Eleven strictly correlated electrons in a power-law cloud with a power-law core

In continuous three-dimensional space, eleven electrons have a density ρ that is the sum of a part ∝ (1 + r²/4)⁻⁴, holding 4, and a part ∝ (1 + r²/100)⁻⁴, holding 7. Pairs at distance d repel with w = 1/d. V is the least mean repulsion of any plan, a joint distribution of the 11 positions with density ρ.

Bounds on V are rounded outwards (lower ones down, upper ones up), and percentages come from the printed numbers unless stated otherwise. Each ⟨1/r⟩_k is rounded up.

A simple plan puts electron k in the k-th concentric shell of unit charge, in a random direction. By Newton's theorem it sees the inner ones as central charges, so V ≤ Σ(k − 1)⟨1/r⟩_k ≤ 1·0.834 + 2·0.594 + 3·0.426 + 4·0.294 + 5·0.213 + 6·0.167 + 7·0.136 + 8·0.111 + 9·0.0882 + 10·0.0589 ≤ 9.77.

Upper bounds. The mean number N(r) within r is 1, 2, … at r = 0.987, 1.44, 1.99, 2.84, 4.09, 5.38, 6.69, 8.16, 10.0, 13.1. Cut ρ into 2200 thin shells of equal weight, deal them into 200 equally likely configurations, optimize each one's angles and rotate it at random. Placing electrons at N(r) = t, 1 + t, 2 + t, … for 0 < t < 1 gives V ≤ 8.4586, the zigzag t, 2 − t, 2 + t, 4 − t, 4 + t, … gives 8.4075, and annealing the deal gives 8.4017 (8 s).

Lower bounds. Suppose w ≥ g = u(r) + u(r′) + Σ_{l≤L} K_l(r, r′) P_l(cos θ) at all radii and mutual angles θ, where each kernel K_l is positive semidefinite. Summed over all pairs and self-pairs, its term is a sum of squared multipole moments, which average at least those of ρ (zero for l > 0). So V ≥ 10∫ρu + ½∬ρρK₀ − ½Σ∫ρK_l(r, r). A semidefinite program finds g in 20 radial splines, and interval arithmetic checks it everywhere, lowering it slightly where needed. Gaps to the best plan are relative to its repulsion:
L | unknowns | V ≥ | gap | time | g at r = r′ = 4.7
0 | 210 | 6.9099 | 18% | 6 s | 0.106
1 | 420 | 8.2832 | 1.4% | 12 s | 0.148 + 0.054 cos θ
2 | 630 | 8.3885 | 0.16% | 15 s | 0.159 + 0.070 cos θ + 0.017 P₂
3 | 840 | 8.3931 | 0.10% | 19 s | 0.162 + 0.076 cos θ + 0.023 P₂ + 0.003 P₃
4 | 1050 | 8.3932 | 0.10% | 22 s | 0.162 + 0.075 cos θ + 0.023 P₂ + 0.003 P₃
Terms of g under 0.0005 in size are left out.

So 8.3932 ≤ V ≤ 8.4017. What follows is uncertified. In the best plan, multipole fluctuations account for 4% of the unrounded gap (l = 0), 10% (l = 1), 13% (l = 2) and 7% (l = 3). The rest is any other l, w − g on the plan's pairs, and discretization.

The bound's derivative approximates the Kantorovich potential v = δV/δρ; a trap −v would balance the repulsion. The last three columns are averages over the best plan, for an electron at r and for the count within r:
r | N(r) | ρ | v − v(21) | r² × outward force | distance to nearest neighbour | count's variance
0.51 | 0.20 | 0.32 | 2.65 | 0.10 | 1.9 | 0.16
0.79 | 0.61 | 0.23 | 2.53 | 0.30 | 1.8 | 0.24
1.3 | 1.69 | 0.10 | 2.26 | 0.89 | 1.8 | 0.25
1.8 | 2.70 | 0.043 | 2.01 | 1.57 | 2.1 | 0.24
2.7 | 3.87 | 0.011 | 1.62 | 2.67 | 2.9 | 0.34
4 | 4.94 | 0.0038 | 1.23 | 3.94 | 3.8 | 0.12
5.4 | 6.01 | 0.0021 | 0.948 | 4.99 | 4.9 | 0.12
6.9 | 7.15 | 0.0012 | 0.729 | 5.87 | 6.0 | 0.39
8.5 | 8.21 | 0.00065 | 0.558 | 6.64 | 7.4 | 0.21
11 | 9.39 | 0.00024 | 0.367 | 7.65 | 8.8 | 0.24
15 | 10.34 | 5.1×10⁻⁵ | 0.170 | 8.65 | 12 | 0.22
21 | 10.80 | 6.6×10⁻⁶ | 0 | 9.17 | 18 | 0.16

How closely the rounded series for g follow w at r = r′ = 4.7 (rounded and not yet lowered, they can slightly exceed it):
θ | w | L = 1 | L = 2 | L = 4
15° | 0.815 | 0.200 | 0.242 | 0.258
30° | 0.411 | 0.195 | 0.230 | 0.242
45° | 0.278 | 0.186 | 0.213 | 0.220
60° | 0.213 | 0.175 | 0.192 | 0.195
75° | 0.175 | 0.162 | 0.170 | 0.171
90° | 0.150 | 0.148 | 0.151 | 0.151
105° | 0.134 | 0.134 | 0.134 | 0.134
120° | 0.123 | 0.121 | 0.122 | 0.123
150° | 0.110 | 0.101 | 0.109 | 0.110
180° | 0.106 | 0.094 | 0.106 | 0.107

Each program's dual is a relaxed pair distribution. In any plan 11 + 2⟨Σ_{i<j} P_l(cos θ)⟩ is a mean square, but these distributions need to keep it nonnegative only for l ≤ L:
l | L = 1 | L = 2 | L = 4 | plan
1 | 0.2 | 0.3 | 0.3 | 0.3
2 | −37 | 0.4 | 0.5 | 0.7
3 | 24 | −13 | 6 | 7
4 | 41 | 42 | 36 | 41
5 | −2.1 | −8 | −2.1 | 3
6 | −5 | 25 | 19 | 12

Some of the plan's configurations, as radii and angles from the outermost, with their repulsion before rounding:
28 at 0°, 8.8 at 92°, 8.3 at 132°, 8.0 at 134°, 7.5 at 73°, 5.0 at 43°, 3.1 at 47°, 2.0 at 118°, 1.8 at 90°, 1.6 at 134°, 0.40 at 23°: repulsion 8.24
16 at 0°, 11 at 129°, 11 at 128°, 7.3 at 97°, 6.1 at 91°, 3.9 at 46°, 3.8 at 44°, 2.1 at 132°, 2.0 at 130°, 1.3 at 82°, 0.60 at 58°: repulsion 8.44
20 at 0°, 10 at 130°, 10 at 129°, 7.0 at 101°, 5.6 at 88°, 4.3 at 47°, 4.2 at 44°, 2.0 at 132°, 1.9 at 129°, 1.2 at 79°, 0.73 at 56°: repulsion 8.38
16 at 0°, 12 at 151°, 8.4 at 106°, 7.5 at 101°, 5.5 at 82°, 5.2 at 74°, 3.3 at 20°, 2.7 at 162°, 1.4 at 102°, 1.2 at 91°, 0.84 at 69°: repulsion 8.44
14 at 0°, 13 at 150°, 9.0 at 107°, 6.6 at 93°, 6.2 at 90°, 5.0 at 73°, 3.2 at 19°, 2.8 at 164°, 1.4 at 106°, 1.0 at 83°, 0.94 at 79°: repulsion 8.46